Replacing the long-range repulsion in an acyclic C₁₂H₁₄ hydrocarbon by a short-range lower bound

The molecule is C₁₂H₁₄, with the SMILES C=CC=CC(C=C)=C(C=C)C=C. Its 12 carbons, numbered in that order, have one π orbital each, and the 11 bonds are 1–2–…–7, 8–9–10, 11–12, 5–8 and 8–11. The Hamiltonian is H = −Σ tᵢⱼhᵢⱼ + U Σ nᵢ↑nᵢ↓ + Σ Vᵢⱼ(nᵢ − 1)(nⱼ − 1), where hᵢⱼ = Σσ (c†ᵢσ cⱼσ + h.c.) hops along a bond. The hopping tᵢⱼ is 2.2 eV on 2–3, 4–5, 5–6, 8–9 and 8–11, and 2.6 eV on the other bonds, with U = 11.13 eV. The geometry is idealized as flat, with bonds of 1.4 Å and 120° angles; 1–2–3–4, 2–3–4–5, 3–4–5–8, 4–5–6–7, 4–5–8–9, 5–8–9–10 and 5–8–11–12 are trans. The last sum has each pair of atoms once. At r Å apart, Vᵢⱼ is the Mataga–Nishimoto form U/(1 + Ur/14.4) rounded to 0.01 eV, which at the shortest distances gives 5.35 eV at 1.40 Å, 3.87 eV at 2.425 Å and 3.52 eV at 2.80 Å.

E₀ is the lowest energy of this finite Pariser–Parr–Pople model with 12 π electrons. How much of the repulsion can a short-range model keep, while staying below it as an operator?

Bounds are rounded outwards (lower ones down, upper ones up), and the uniform repulsion W is rounded down. Errors come from the printed numbers.

Up to one-body terms the repulsion is ½Σᵢⱼ Vᵢⱼnᵢnⱼ, with Vᵢᵢ = U. Some of its rows are:
atom 1: 11.13, 5.35, 3.87, 2.88, 2.34, 2.27, 1.87, 1.95, 1.68, 1.47, 1.87, 1.58
atom 2: 5.35, 11.13, 5.35, 3.87, 2.88, 2.62, 2.09, 2.34, 1.95, 1.68, 2.27, 1.87
atom 3: 3.87, 5.35, 11.13, 5.35, 3.87, 3.52, 2.62, 2.88, 2.34, 1.95, 2.62, 2.09
atom 4: 2.88, 3.87, 5.35, 11.13, 5.35, 3.87, 2.88, 3.87, 2.88, 2.34, 3.52, 2.62
atom 5: 2.34, 2.88, 3.87, 5.35, 11.13, 5.35, 3.87, 5.35, 3.87, 2.88, 3.87, 2.88
atom 6: 2.27, 2.62, 3.52, 3.87, 5.35, 11.13, 5.35, 3.87, 3.52, 2.62, 2.88, 2.34

Put xᵢ = nᵢ − 1, so that Σxᵢ = 0; all eigenvalues below are on such neutral vectors. If V − W is positive semidefinite on them, dropping ½x·(V − W)x can only lower the energy. This is Onsager's argument, and it leaves the repulsion W and a one-body potential. The simpler model's ground state, tried in the full H, also gives an upper bound. A uniform on-site W can be as large as V's least eigenvalue, 4.551 eV, whose charge pattern is (0.02, −0.06, 0.17, −0.31, 0.56, −0.29, 0.08, −0.55, 0.25, −0.08, 0.29, −0.09). With W = 4.55 eV, the dropped term's mean in H's numerical ground state is spread over V's eigenvectors as follows.

eigenvalue v | ⟨x²⟩ along it | ½(v − 4.55)⟨x²⟩
4.551 | 0.5484 | 0.0003
4.943 | 0.4703 | 0.092
5.181 | 0.4778 | 0.151
5.390 | 0.5097 | 0.214
5.666 | 0.4664 | 0.260
6.269 | 0.4371 | 0.376
7.398 | 0.2451 | 0.349
8.277 | 0.0705 | 0.131
9.983 | 0.1153 | 0.313
12.022 | 0.0715 | 0.267
16.690 | 0.0377 | 0.229

A small semidefinite program then chooses, for each of three ranges, a W that is positive semidefinite on neutral vectors and makes that mean nearly least, and V − W ⪰ 0 is checked exactly after rounding. The longest-ranged W is not shown. The table has each entry where some W isn't 0.

atom or pair | V | W on-site | W up to one bond
1 | 11.13 | 7.03 | 7.78
2 | 11.13 | 4.02 | 6.76
3 | 11.13 | 5.18 | 5.12
4 | 11.13 | 4.68 | 5.74
5 | 11.13 | 4.15 | 6.26
6 | 11.13 | 4.26 | 6.32
7 | 11.13 | 6.35 | 6.90
8 | 11.13 | 4.55 | 6.18
9 | 11.13 | 4.53 | 6.22
10 | 11.13 | 5.96 | 6.56
11 | 11.13 | 4.39 | 6.50
12 | 11.13 | 5.98 | 7.44
1–2 | 5.35 | 0 | 1.67
2–3 | 5.35 | 0 | 0.54
3–4 | 5.35 | 0 | 0.17
4–5 | 5.35 | 0 | 0.85
5–6 | 5.35 | 0 | 0.86
5–8 | 5.35 | 0 | 0.91
6–7 | 5.35 | 0 | 1.12
8–9 | 5.35 | 0 | 1.07
8–11 | 5.35 | 0 | 0.79
9–10 | 5.35 | 0 | 1.15
11–12 | 5.35 | 0 | 1.63

Each interacting model's energy is certified by Barta's inequality in Lieb's cone of spin-reflection-positive states, in about 3.8 s. The best determinant found, which breaks spin symmetry with |n↑ − n↓| up to 0.60, gives −18.630 eV, which is 3.079 eV above the last row's upper bound. Errors are measured from that bound, as shares of this correlation energy.

W | largest eigenvalue of V − W | dropped term's mean in H's state | Σ⟨nᵢ↑nᵢ↓⟩ in the simpler model | E₀ ≥ | E₀ ≤ | lower bound's error
none (Hartree) | 16.69 | 10.231 | 3.00 | −35.814 | −17.568 | 458%
uniform on-site | 12.14 | 2.382 | 2.03 | −24.404 | −21.328 | 88%
on-site | 11.54 | 1.571 | 1.91 | −23.483 | −21.458 | 58%
up to one bond | 8.69 | 0.834 | 1.83 | −22.604 | −21.637 | 29%
up to two bonds | 5.86 | 0.514 | 1.79 | −22.250 | −21.678 | 18%
all of V | 0.00 | 0.000 | 1.72 | −21.710 | −21.709 | –

Cutting V off in the fluctuations x, while keeping the one-body potential, isn't safe. Taking U alone or U and the bonds' Vᵢⱼ as W leaves least eigenvalues of −6.58 and −8.29 eV in V − W, and gives energies of about −14.868 and −21.975 eV, the first of which is above E₀.